Three-index conditions on a few orbitals: HCO⁻, (10e, 8o)

The model geometry is Cs, with these bond lengths in Å: C–O 1.22; C–H 1.32. Angle: H–C–O 109°. H is the Coulomb Hamiltonian of 10 electrons in the 8 natural orbitals of a ¹A′ CASSCF/cc-pVTZ solution, with 3 inner orbitals (3 a′) kept full. This finite model is defined by its integrals in double precision, and its lower bounds say nothing about the continuum.

Orbitals (Cs labels; main atomic weights; outer means beyond the valence shells):
1 (a′): σ(C–H); H 1s 57%, C 2p 37%
2 (a′): on C; C 2s 54%, C 2p 32%
3 (a′): σ(C–O); O 2p 62%, C 2p 31%
4 (a′): O 2p
5 (a″): π(C–O); O 2p 72%, C 2p 28%
6 (a″): π*(C–O); C 2p 64%, O 2p 26%, non-valence 10%
7 (a′): partly outer
8 (a′): σ*(C–O); C 2p 39%, O 2p 20%, C 2s 15%, non-valence 13%

The determinant Φ with occupations |22222000⟩ lies at −113.2451 hartree. E is H's lowest singlet eigenvalue, in millihartree (mEh) from there, and −E will be called the correlation energy. On which orbitals must T1 and T2′ be imposed to mend the DQG lower bound?

Energy bounds are rounded outwards (lower ones down, upper ones up). The gaps and percentages that follow come from the printed numbers.

⟨H⟩ is linear in the one- and two-electron density matrices (the moments), so its minimum under conditions that every state obeys is a lower bound, here certified in interval arithmetic. The minimizing moments are called the optimum. With annihilators a, occupations n = a†a and their total N, ⟨B†B⟩ ≥ 0 for any linear combination B of monomials aa (D), a†a† (Q) or a†a (G). For aaa (T1) or a†aa (T2), the three-electron terms cancel in ⟨B†B + BB†⟩ ≥ 0. T2′ is ⟨B†B + CC†⟩ ≥ 0, where C is of type a†aa and B adds single annihilators to it. The moments are spin-invariant, and obey the sum rules ⟨X(N − 10)⟩ = ⟨XS_z⟩ = 0 for X = 1 or a†a.

Full CI (616 ¹A′ functions) gives a state Ψ with the leading weights |22222000⟩ 0.951, |22220200⟩ 0.014, |22211110⟩ 0.0090, |22121101⟩ 0.0082, |22112011⟩ 0.0044, |22202020⟩ 0.0041 and occupations 1.997, 1.996, 1.978, 1.975, 1.953, 0.051, 0.027, 0.023. Ψ proves E ≤ −114.537 and is numerically exact, so a lower bound's gap to that is its own slack. DQG gives E ≥ −121.54 in 0.3 s, a gap of 7.003 mEh, or 6.1% of the correlation energy.

Restricted to k orbitals, T1 and T2′ are matrices with one row for each operator, or k(2k² − k + 1) spin-adapted rows. The DQG optimum, with (uncertified) occupations 1.994, 1.994, 1.976, 1.972, 1.949, 0.062, 0.028, 0.025, violates them by over 10⁻⁵ on 4 of the 28 pairs, 29 of the 56 triples and 62 of the 70 quadruples of orbitals. An eigenvalue is the least value of a condition's mean square over B with coefficients of norm 1. Each line below adds the conditions on one of the most violated sets to DQG, or on all sets of a size at once, as separate matrices.
orbitals | rows | lowest eigenvalue | E ≥ | DQG gap closed
{4,7} | 14 | −0.00057 | −121.49 | 0.7%
{2,7} | 14 | −0.00048 | −121.53 | 0.1%
{4,7,8} | 48 | −0.0018 | −121.32 | 3.1%
{4,6,7} | 48 | −0.0016 | −121.32 | 3.1%
{3,7,8} | 48 | −0.0016 | −121.36 | 2.6%
{3,4,7,8} | 116 | −0.0026 | −121.07 | 6.7%
{1,4,7,8} | 116 | −0.0023 | −121.13 | 5.9%
{2,4,7,8} | 116 | −0.0022 | −121.16 | 5.4%
{2,3,7,8} | 116 | −0.0022 | −121.10 | 6.3%
all pairs | 392 | – | −121.48 | 0.9%
all triples | 2688 | – | −120.95 | 8.4%
all quadruples | 8120 | – | −120.27 | 18%

Now grow the best of those quadruples, 3 [σ(C–O)], 4 [O 2p], 7 [partly outer] and 8 [σ*(C–O)], by adding each time the orbital that exposes the lowest eigenvalue. The DQG optimum violates T1 on the set. For B = a₇↑a₄↑a₃↓ (braces are anticommutators), {B†, B} = n₃↓n₄↑n₇↑ + (1−n₃↓)(1−n₄↑)(1−n₇↑) = 1 − n₃↓ − n₄↑ − n₇↑ + n₃↓n₄↑ + n₃↓n₇↑ + n₄↑n₇↑ has the mean 0.0018 in Ψ, but −0.0007 in that optimum.
The DQG optimum violates T2′ on the set. For B = a†₈↑a₇↑a₄↑, {B†, B} = n₄↑n₇↑(1−n₈↑) + (1−n₄↑)(1−n₇↑)n₈↑ = n₈↑ + n₄↑n₇↑ − n₄↑n₈↑ − n₇↑n₈↑ has the mean 0.0021 in Ψ, but −0.0009 in that optimum. With 116 rows on {3,4,7,8} (0.3 s), E ≥ −121.07: 6.7% of the DQG gap is closed.

Adding orbital 1, 2, 5 or 6 would expose an eigenvalue of −0.0023, −0.0016, −0.00069 or −0.0012, so 1 [σ(C–H)] is next. The previous optimum violates T1 on the enlarged set. For B = a₇↑a₄↑a₁↑, {B†, B} = n₁↑n₄↑n₇↑ + (1−n₁↑)(1−n₄↑)(1−n₇↑) = 1 − n₁↑ − n₄↑ − n₇↑ + n₁↑n₄↑ + n₁↑n₇↑ + n₄↑n₇↑ has the mean 0.0007 in Ψ, but −0.0002 in that optimum.
The previous optimum violates T2′ on the enlarged set. Take B₁ = a†₄↑a₈↑a₃↑ and B₂ = a†₁↑a₈↑a₃↑.
rounded mean of | Ψ | optimum
{B₁†, B₁} = n₃↑(1−n₄↑)n₈↑ + (1−n₃↑)n₄↑(1−n₈↑) = n₄↑ − n₃↑n₄↑ + n₃↑n₈↑ − n₄↑n₈↑ | 0.00080 | 0.00085
{B₂†, B₂} = (1−n₁↑)n₃↑n₈↑ + n₁↑(1−n₃↑)(1−n₈↑) | 0.00058 | −0.00005
{B₁†, B₂} = −[n₃↑n₈↑ − (1−n₃↑)(1−n₈↑)]a†₁↑a₄↑ = (1 − n₃↑ − n₈↑)a†₁↑a₄↑ | −0.00007 | −0.00067
The last column's −0.00005 for B₂ is already impossible, and the cross term makes it worse. For B = B₁ + B₂, ⟨B†B + BB†⟩ = 0.00085 − 0.00005 − 2×0.00067 = −0.00054, against 0.00124 in Ψ. With 230 rows on {1,3,4,7,8} (0.5 s), E ≥ −120.03: 22% of the DQG gap is closed.

Adding orbital 2, 5 or 6 would expose an eigenvalue of −0.0022, −0.0010 or −0.00067, so 2 [on C] is next. The previous optimum violates T2′ on the enlarged set. Take B₁ = a†₃↓a₈↑a₂↓ and B₂ = a†₂↑a₈↑a₃↑.
rounded mean of | Ψ | optimum
{B₁†, B₁} = n₂↓(1−n₃↓)n₈↑ + (1−n₂↓)n₃↓(1−n₈↑) = n₃↓ − n₂↓n₃↓ + n₂↓n₈↑ − n₃↓n₈↑ | 0.0059 | 0.0054
{B₂†, B₂} = (1−n₂↑)n₃↑n₈↑ + n₂↑(1−n₃↑)(1−n₈↑) | 0.0008 | 0.0001
{B₁†, B₂} = [n₈↑ + (1−n₈↑)]a†₂↑a†₂↓a₃↓a₃↑ = a†₂↑a†₂↓a₃↓a₃↑ | 0.0011 | 0.0016
In the last column the cross term's size exceeds the Cauchy–Schwarz limit √(0.0054×0.0001) = 0.0007. For B = B₁ − 3B₂, ⟨B†B + BB†⟩ = 0.0054 + 9×0.0001 − 6×0.0016 = −0.0033, against 0.0065 in Ψ. With 402 rows on {1,2,3,4,7,8} (1.4 s), E ≥ −118.62: 42% of the DQG gap is closed.

Adding orbital 5 or 6 would expose an eigenvalue of −0.0013 or −0.00073, so 5 [π(C–O)] is next. The previous optimum violates T2′ on the enlarged set. Take B₁ = a†₈↓a₇↑a₃↑, B₂ = a†₈↓a₈↑a₄↑, B₃ = a†₅↓a₅↑a₄↑ and B₄ = a†₇↓a₇↑a₄↑, with {B₁†, B₃} = 0.
rounded mean of | Ψ | optimum
{B₁†, B₁} = n₃↑n₇↑(1−n₈↓) + (1−n₃↑)(1−n₇↑)n₈↓ = n₈↓ + n₃↑n₇↑ − n₃↑n₈↓ − n₇↑n₈↓ | 0.014311 | 0.015444
{B₂†, B₂} = n₄↑n₈↑(1−n₈↓) + (1−n₄↑)(1−n₈↑)n₈↓ | 0.007500 | 0.007460
{B₃†, B₃} = n₄↑n₅↑(1−n₅↓) + (1−n₄↑)(1−n₅↑)n₅↓ | 0.007593 | 0.006792
{B₄†, B₄} = n₄↑n₇↑(1−n₇↓) + (1−n₄↑)(1−n₇↑)n₇↓ | 0.000861 | 0.000732
{B₁†, B₂} = [(1−n₈↓) + n₈↓]a†₃↑a†₇↑a₈↑a₄↑ = a†₃↑a†₇↑a₈↑a₄↑ | −0.009001 | −0.009592
{B₁†, B₄} = −[n₇↑ + (1−n₇↑)]a†₃↑a†₇↓a₈↓a₄↑ = −a†₃↑a†₇↓a₈↓a₄↑ | 0.001374 | 0.001377
{B₂†, B₃} = [n₄↑ + (1−n₄↑)]a†₅↓a†₈↑a₈↓a₅↑ = a†₅↓a†₈↑a₈↓a₅↑ | 0.001054 | 0.001215
{B₂†, B₄} = [n₄↑ + (1−n₄↑)]a†₇↓a†₈↑a₈↓a₇↑ = a†₇↓a†₈↑a₈↓a₇↑ | −0.000913 | −0.001169
{B₃†, B₄} = [n₄↑ + (1−n₄↑)]a†₅↑a†₇↓a₇↑a₅↓ = a†₅↑a†₇↓a₇↑a₅↓ | 0.001053 | 0.001643
For B = B₁ + 3B₂ − 2B₃ + 7B₄, the last column gives ⟨B†B + BB†⟩ = 0.015444 + 9×0.007460 + 4×0.006792 + 49×0.000732 − 6×0.009592 + 14×0.001377 − 12×0.001215 − 42×0.001169 − 28×0.001643 = −0.002336, against 0.039124 in Ψ. With 644 rows on {1,2,3,4,5,7,8} (2.1 s), E ≥ −118.31: 46% of the DQG gap is closed.

Orbital 6 [π*(C–O)] comes last. With 968 rows on {1,2,3,4,5,6,7,8} (4.3 s), E ≥ −114.941: 94% of the DQG gap is closed, and 0.404 mEh (0.35% of the correlation energy) is left.

Leaving one orbital out loses part of the full gain, from DQG to T1 and T2′ on all orbitals:
orbital | occupation in Ψ | E ≥ | share of the full gain lost
1 [σ(C–H)] | 1.997 | −118.27 | 50%
2 [on C] | 1.996 | −117.92 | 45%
3 [σ(C–O)] | 1.978 | −118.79 | 58%
4 [O 2p] | 1.975 | −119.37 | 67%
5 [π(C–O)] | 1.953 | −118.30 | 51%
6 [π*(C–O)] | 0.051 | −118.31 | 51%
7 [partly outer] | 0.027 | −119.29 | 66%
8 [σ*(C–O)] | 0.023 | −119.13 | 63%